Closed walks for free fermions on a graph of seven sites and eight bonds

Each site has one fermion mode, and the number of particles is free. Enclose the lowest eigenvalue E₀ of
  (a) H = (−c₁†c₂ − c₁†c₃ + c₂†c₄ − c₃†c₄ − c₃†c₅ + c₄†c₆ + c₄†c₇ − c₅†c₇ + h.c.)
  (b) H = (−3c₁†c₂ − 3c₁†c₃ − 3c₂†c₄ − c₃†c₄ − 3c₃†c₅ − 3c₄†c₆ − 3c₄†c₇ − 3c₅†c₇ + h.c.) + 2c₂†c₂ + 2c₇†c₇
  (c) H = (−c₁†c₂ − c₁†c₃ − c₂†c₄ − c₃†c₄ − c₃†c₅ − c₄†c₆ − c₄†c₇ − c₅†c₇ + h.c.) + 2c₁†c₁ + c₂†c₂ + c₃†c₃ + 2c₅†c₅ + c₆†c₆ + c₇†c₇

Bounds, including intermediate ones, are rounded outwards (lower ones down, upper ones up). Percentages come from the rounded numbers as printed.

(a) Let T be the one-particle matrix. Filling its negative levels gives E₀ = (tr T − S)/2, with S = tr |T|. S is bounded through the traces of powers of T, which are sums over closed walks. Here tr T = 0. Applied to each site's unit vector, T, T² and T³ give
  site 1 (and 5, in another order): (0, −1, −1, 0, 0, 0, 0), (2, 0, 0, 0, 1, 0, 0), (0, −2, −3, 0, 0, 0, −1)
  site 2 (and 7): (−1, 0, 0, 1, 0, 0, 0), (0, 2, 0, 0, 0, 1, 1), (−2, 0, 0, 4, −1, 0, 0)
  site 3: (−1, 0, 0, −1, −1, 0, 0), (0, 0, 3, 0, 0, −1, 0), (−3, 0, 0, −4, −3, 0, 0)
  site 4: (0, 1, −1, 0, 0, 1, 1), (0, 0, 0, 4, 0, 0, 0), (0, 4, −4, 0, 0, 4, 4)
  site 6: (0, 0, 0, 1, 0, 0, 0), (0, 1, −1, 0, 0, 1, 1), (0, 0, 0, 4, 0, 0, 0)
Their squared norms add up to tr T² = 2·2 + 2·2 + 3 + 4 + 1 = 16, tr T⁴ = 2·5 + 2·6 + 10 + 16 + 4 = 52 and tr T⁶ = 2·14 + 2·21 + 34 + 64 + 16 = 184. By Hölder's inequality, √((tr T²)³/tr T⁴) ≤ S ≤ √(n tr T²) for n sites. That is √(16³/52) ≤ S ≤ √(7·16), or 8.8752 ≤ S ≤ 10.5831.

By the rows' sums of absolute values, every level has a size x between 0 and 4. Sum over the levels a polynomial that is nonnegative there, and whose only odd power is x:
  (2x − 3)²(4 − x)(x + 7) = −4x⁴ + 139x² − 363x + 252, so S ≤ (−4·52 + 139·16 + 252·7)/363 = 1260/121 ≤ 10.4133
  (x² − 3x + 2)²(x² + 6x + 11) = x⁶ − 12x⁴ + 75x² − 108x + 44, so S ≤ (184 − 12·52 + 75·16 + 44·7)/108 = 89/9 ≤ 9.8889
Finally, E₀ = −S/2.

Hence −4.9445 ≤ E₀ ≤ −4.4376, a gap of 11% of the upper bound's depth below the spectrum's mean (at 0). Numerically (uncertified) E₀ ≈ −4.7321, so the upper bound has 58% of the slack.

(b) Here tr T = 4. Applied to each site's unit vector, T, T² and T³ give
  site 1 (and 5): (0, −3, −3, 0, 0, 0, 0), (18, −6, 0, 12, 9, 0, 0), (18, −102, −93, 18, 0, −36, −63)
  site 2 (and 7): (−3, 2, 0, −3, 0, 0, 0), (−6, 22, 12, −6, 0, 9, 9), (−102, 80, 24, −132, −63, 18, 36)
  site 3: (−3, 0, 0, −1, −3, 0, 0), (0, 12, 19, 0, 0, 3, 12), (−93, 24, 0, −100, −93, 0, 24)
  site 4: (0, −3, −1, 0, 0, −3, −3), (12, −6, 0, 28, 12, 0, −6), (18, −132, −100, 36, 18, −84, −132)
  site 6: (0, 0, 0, −3, 0, 0, 0), (0, 9, 3, 0, 0, 9, 9), (−36, 18, 0, −84, −36, 0, 18)
So tr T² = 2·18 + 2·22 + 19 + 28 + 9 = 136, tr T⁴ = 2·585 + 2·862 + 658 + 1144 + 252 = 4948 and tr T⁶ = 2·24966 + 2·40393 + 28450 + 53848 + 10296 = 223312. By Hölder's inequality, √(136³/4948) ≤ S ≤ √(7·136), or 22.5472 ≤ S ≤ 30.8545.

Now x ≤ 10:
  (x − 4)²(10 − x)(x + 18) = −x⁴ + 228x² − 1568x + 2880, so S ≤ (−4948 + 228·136 + 2880·7)/1568 ≤ 29.4771
  (x² − 10x + 21)²(x² + 20x + 121) = x⁶ − 137x⁴ + 9223x² − 42000x + 53361, so S ≤ (223312 − 137·4948 + 9223·136 + 53361·7)/42000 = 27.9355
Finally, E₀ = (4 − S)/2.

Hence −11.9678 ≤ E₀ ≤ −9.2736, a gap of 24% of the upper bound's depth below the spectrum's mean (at 2). Numerically E₀ ≈ −11.5206, so the upper bound has 83% of the slack.

(c) Here tr T = 8. Applied to each site's unit vector, T, T² and T³ give
  site 1 (and 5): (2, −1, −1, 0, 0, 0, 0), (6, −3, −3, 2, 1, 0, 0), (18, −11, −12, 6, 5, −2, −3)
  site 2 (and 7): (−1, 1, 0, −1, 0, 0, 0), (−3, 3, 2, −1, 0, 1, 1), (−11, 7, 6, −7, −3, 2, 2)
  site 3: (−1, 0, 1, −1, −1, 0, 0), (−3, 2, 4, −1, −3, 1, 2), (−12, 6, 11, −9, −12, 2, 6)
  site 4: (0, −1, −1, 0, 0, −1, −1), (2, −1, −1, 4, 2, −1, −1), (6, −7, −9, 4, 6, −5, −7)
  site 6: (0, 0, 0, −1, 0, 1, 0), (0, 1, 1, −1, 0, 2, 1), (−2, 2, 2, −5, −2, 3, 2)
So tr T² = 2·6 + 2·3 + 4 + 4 + 2 = 28, tr T⁴ = 2·59 + 2·25 + 44 + 28 + 8 = 248 and tr T⁶ = 2·663 + 2·272 + 566 + 292 + 54 = 2782. By Hölder's inequality, √(28³/248) ≤ S ≤ √(7·28), or 9.4083 ≤ S ≤ 14.

Now x ≤ 4:
  (2x − 3)²(4 − x)(x + 7) = −4x⁴ + 139x² − 363x + 252, so S ≤ (−4·248 + 139·28 + 252·7)/363 = 424/33 ≤ 12.8485
  (2x² − 9x + 8)²(4x² + 36x + 97) = 16x⁶ − 456x⁴ + 6033x² − 11664x + 6208, so S ≤ (16·2782 − 456·248 + 6033·28 + 6208·7)/11664 ≤ 12.3289
  x(2x − 5)²(4 − x)(36x² + 324x + 845) = −144x⁶ + 4504x⁴ − 56325x² + 84500x, so S ≥ (144·2782 − 4504·248 + 56325·28)/84500 ≥ 10.1859
Finally, E₀ = (8 − S)/2.

Hence −2.1645 ≤ E₀ ≤ −1.0929, a gap of 21% of the upper bound's depth below the spectrum's mean (at 4). Numerically E₀ ≈ −1.8013, so the upper bound has 66% of the slack.